One proton and three neutrons in the 0f7/2 shell with a delta force: bounds on the lowest I = 6, T = 1 level

One proton and three neutrons occupy one j = 7/2 orbit, a finite basis of 16 states, as in the simplest model of ⁴⁴Sc on a ⁴⁰Ca core. In MeV,
H = −2 n₀ − 1.57 n₁ − 0.48 n₂ − 0.74 n₃ − 0.23 n₄ − 0.7 n₅ − 0.12 n₆ − 1.22 n₇,
where n_J counts the pairs of angular momentum J = 0, …, 7 (isospin 1 for even J, 0 for odd). The pair energies are those of an attractive contact force whose spin-triplet strength is 1.5 times its singlet strength, scaled and rounded. Bound E, the lowest of the four levels with total spin I = 6 and isospin T = 1.

Bounds are rounded outwards (lower ones down, upper ones up), and the certificate's collected terms down. Gaps and percentages come from the printed numbers.

⟨H⟩ depends only on the mean n_J ≥ 0, so minimizing it under any conditions that every state obeys bounds E from below. There are 4·3/2 = 6 pairs, so E ≥ 6·(−2) = −12. Written as a sum over pairs, T² fixes Y = n₀ + n₂ + n₄ + n₆ at T(T + 1)/2 + 3·4·2/8 = 4. Likewise I² fixes X = 2 n₁ + 6 n₂ + 12 n₃ + 20 n₄ + 30 n₅ + 42 n₆ + 56 n₇ at I(I + 1) + 4·2·j(j + 1) = 42 + 126 = 168. These sum rules give −7.94, at n₀ = 8/3, n₆ = 4/3 and n₇ = 2.

The square of the rank-k multipole operator (k = 2, …, 7) can't be negative. Recoupled into pairs, it is G_k = 4 + 2 Σ R_k(J) n_J ≥ 0, with R_k(J) = −8(−1)^J{7/2 7/2 J; 7/2 7/2 k} (a 6j symbol). The isovector one (k ≥ 1) is G′_k = 12 + 2 (Σ_(J even) − 3 Σ_(J odd)) R_k(J) n_J ≥ 0. The SO(5) quasi-spin Casimir gives n₀ = [(4 − v)(18 − v)/4 + t(t + 1) − 2]/8 at seniority v and reduced isospin t. State counting allows (v, t) = (2, 1) and (4, 1), with n₀ = 1 and 0, so n₀ ≤ 1.

Of these 14 inequalities the minimum violates five. Each step imposes the violated one that raises the bound most. Only the closest runners-up are named.
1. Imposing n₀ ≤ 1 gives E ≥ −5.50, at n₀ = 1, n₂ = 35/18, n₆ = 19/18 and n₇ = 2. In its place, G₅ (which was −1.6) would give −7.22, G₃ (which was −1.9) would give −7.26 and G₇ (which was −1.3) would give −7.27.
2. G′₁ = 12 − (126 n₀ − 354 n₁ + 102 n₂ − 234 n₃ + 46 n₄ − 18 n₅ − 42 n₆ + 294 n₇)/63 is −16/9 there. Imposing G′₁ ≥ 0 gives E ≥ −5.48, at n₀ = 1, n₁ = 7/54, n₂ = 7/4, n₆ = 5/4 and n₇ = 101/54.
Now all 14 hold. For a certificate, subtract the conditions with rounded multipliers, collect terms, and give all 6 pairs the lowest coefficient:
H ≥ H − 1.46 (1 − n₀) − 0.01385 G′₁ − 1.154 (Y − 4) − 0.00912 (X − 168)
≥ 4.521 − 1.667 n₀ − 1.667 n₁ − 1.667 n₂ − 0.901 n₃ − 1.557 n₄ − 0.978 n₅ − 1.667 n₆ − 1.667 n₇
≥ 4.521 − 6·1.667 ≥ −5.49. The unrounded certificate, which isn't printed, proves the stronger −5.48.
Leaving out one group at a time, the linear program falls to −6.70 without seniority and to −5.50 without the G′_k, and can spare the even-rank G_k or the odd-rank G_k.

Trial states in this sector bound E from above. One of greatest G₂, with n_J ≈ 0.50, 0.42, 1.51, 0.08, 0.45, 0.01, 1.53, 1.49, gives E ≤ −4.55. The best I = 6, T = 1 vector in 16 determinants (7 ms), with n_J ≈ 0.89, 0.40, 0.75, 0.09, 0.69, 0.26, 1.67, 1.25, gives E ≤ −4.90. The best vector's excess of 0.59 MeV over −5.49 comes from the certificate's terms (multiplier times value in the unrounded state), led by 0.689·0.258 for n₅ (30%), 1.46·0.106 for (1 − n₀) (26%), 0.01385·6.44 for G′₁ (15%), 0.11·0.691 for n₄ (13%) and 0.766·0.0923 for n₃ (12%). The other 4% is rounding.

For O of the form a†a†a† (T1) or a†a†a (T2), the three-body terms of O†O + OO† ≥ 0 cancel, which leaves 37 matrix conditions on the n_J, of size ≤ 8. Step 2 violates six, above all T2 at rank 7/2 and isospin 1/2. That one implies −7 n₀ + 31 n₁ − 2 n₂ + 15 n₃ + 4 n₄ + 5 n₅ + 5 n₆ − 3 n₇ ≥ 0, where step 2 has −5.8, and this cut alone gives −5.46. With all 37, a minimum (uncertified) has n_J ≈ 1.00, 0.32, 1.31, 0.00, 0.25, 0.00, 1.44, 1.68.
conditions | E ≥ | gap | time
sum rules | −7.94 | 173% | <1 ms
linear program | −5.48 | 33% | 1 ms
+ T1 | −5.48 | 33% | 20 ms
+ T2 | −5.42 | 30% | 50 ms
Gaps to the upper bound are shares of the 1.76 MeV of binding below −3.14, the mean energy of all T = 1 states. So −5.42 ≤ E ≤ −4.90 MeV, with the lower bound from the T2 row, whose own certificate isn't printed.

For 4 nucleons and I = 6, each isospin has its own value of Y, and so its own two lower bounds and upper bound:
T | levels | linear program | + T1, T2 | E ≤
0 | 5 | −7.00 | −6.86 | −5.77
1 | 4 | −5.48 | −5.42 | −4.90
2 | 1 | −2.21 | −2.15 | −2.12
This proves that T = 0 lies lowest, by at least 0.35 MeV.